Ground state of a quantum tree with two Dirichlet ends

The wires are AB, AC, AD, CE, CF, FG, GH, FO, GO of length 1. On each, the Hamiltonian is −d²/dx². At an end marked O, ψ = 0. At the vertices A to H, ψ is continuous and its outgoing slopes add up to zero. Bound the lowest level λ₁.

Bounds are rounded outwards (lower ones down, upper ones up), and the tabulated energies are rounded up. Gaps come from the printed bounds.

The total length is 9, and cutting AB, AC, AD, CE, CF or GH would isolate a part from O, so rearrangement onto an interval with one free end gives λ₁ ≥ π²/324 ≥ 0.0304.

The torsion function w solves −w″ = 1. Its vertex values, named after the vertices, obey Σ(own − neighbour's)/ℓ = Σℓ/2, summed over a vertex's wires, of lengths ℓ:

6A − 2B − 2C − 2D = 3
−2A + 2B = 1
−2A + 6C − 2E − 2F = 3
−2A + 2D = 1
−2C + 2E = 1
−2C + 6F − 2G = 3
−2F + 6G − 2H = 3
−2G + 2H = 1

So (A, B, C, D, E, F, G, H) = (70, 73, 55, 73, 58, 28, 20, 23)/6.

wire | ℓ | w, with x from the first end | maximum | ∫w | ∫w²
AB | 1 | 35/3 + x − x²/2 | 73/6 at B | 12 | 144.02
AC | 1 | 35/3 − 2x − x²/2 | 35/3 at A | 21/2 | 110.77
AD | 1 | 35/3 + x − x²/2 | 73/6 at D | 12 | 144.02
CE | 1 | 55/6 + x − x²/2 | 29/3 at E | 19/2 | 90.27
CF | 1 | 55/6 − 4x − x²/2 | 55/6 at C | 7 | 50.69
FG | 1 | 14/3 − 5x/6 − x²/2 | 14/3 at F | 49/12 | 16.82
GH | 1 | 10/3 + x − x²/2 | 23/6 at H | 11/3 | 13.47
FO | 1 | 14/3 − 25x/6 − x²/2 | 14/3 at F | 29/12 | 7.66
GO | 1 | 10/3 − 17x/6 − x²/2 | 10/3 at G | 7/4 | 3.99

For a positive function, the least value of −w″/w is a lower bound (Barta), so λ₁ ≥ 1/max w ≥ 0.08219. As a trial state, w gives λ₁ ≤ ∫w/∫w² ≈ 62.92/581.7, at most 0.1082.

A bound on λ₂ comes from the trace of the Green function. Between vertices it is the inverse R of the conductance matrix, and 3R has the lower triangle

A: 8
B: 8 11
C: 5 5 5
D: 8 8 5 11
E: 5 5 5 5 8
F: 2 2 2 2 2 2
G: 1 1 1 1 1 1 2
H: 1 1 1 1 1 1 2 5

Setting ψ = 0 at all vertices lowers no level, and reduces Σ1/λₙ by T = Σℓ(Rᵤᵤ + Rᵤᵥ + Rᵥᵥ)/3 = (27 + 18 + 27 + 18 + 9 + 5 + 9 + 2 + 2)/9 = 13. It leaves the lowest levels π² and π². So 1/λ₁ ≤ T + 1/π², or λ₁ ≥ 0.07632, and 1/λ₂ ≤ T + 2/π² − 1/0.1082, or λ₂ ≥ 0.252.

With more digits, the energy of w is 62.917/581.71 ≈ 0.10816, and its variance is 9/581.71 − 0.10816² ≈ 0.00377. Temple's bound is 0.10816 − 0.00377/(0.252 − 0.10816), so λ₁ ≥ 0.0819, no better than Barta's 0.08219. Each further step solves −v″ = w and replaces w by v. The table gives its energy and variance, and Temple's bound both with λ₂ ≥ 0.252 and with λ₂ ≥ 0.645, which an exact count of levels proves.

step | upper | variance | lower, with 0.252 | with 0.645 | smaller gap/upper | time so far
1 | 0.1082 | 0.00377 | 0.0819 | 0.1011 | 6.6% | <1 ms
2 | 0.10359 | 6.3×10⁻⁵ | 0.10316 | 0.10347 | 0.12% | 1 ms
3 | 0.103474893 | 1.6032×10⁻⁶ | 0.1034640 | 0.1034719 | 0.0029% | 3 ms
4 | 0.1034720175 | 4.11×10⁻⁸ | 0.103471740 | 0.103471941 | 7.4×10⁻⁵% | 4 ms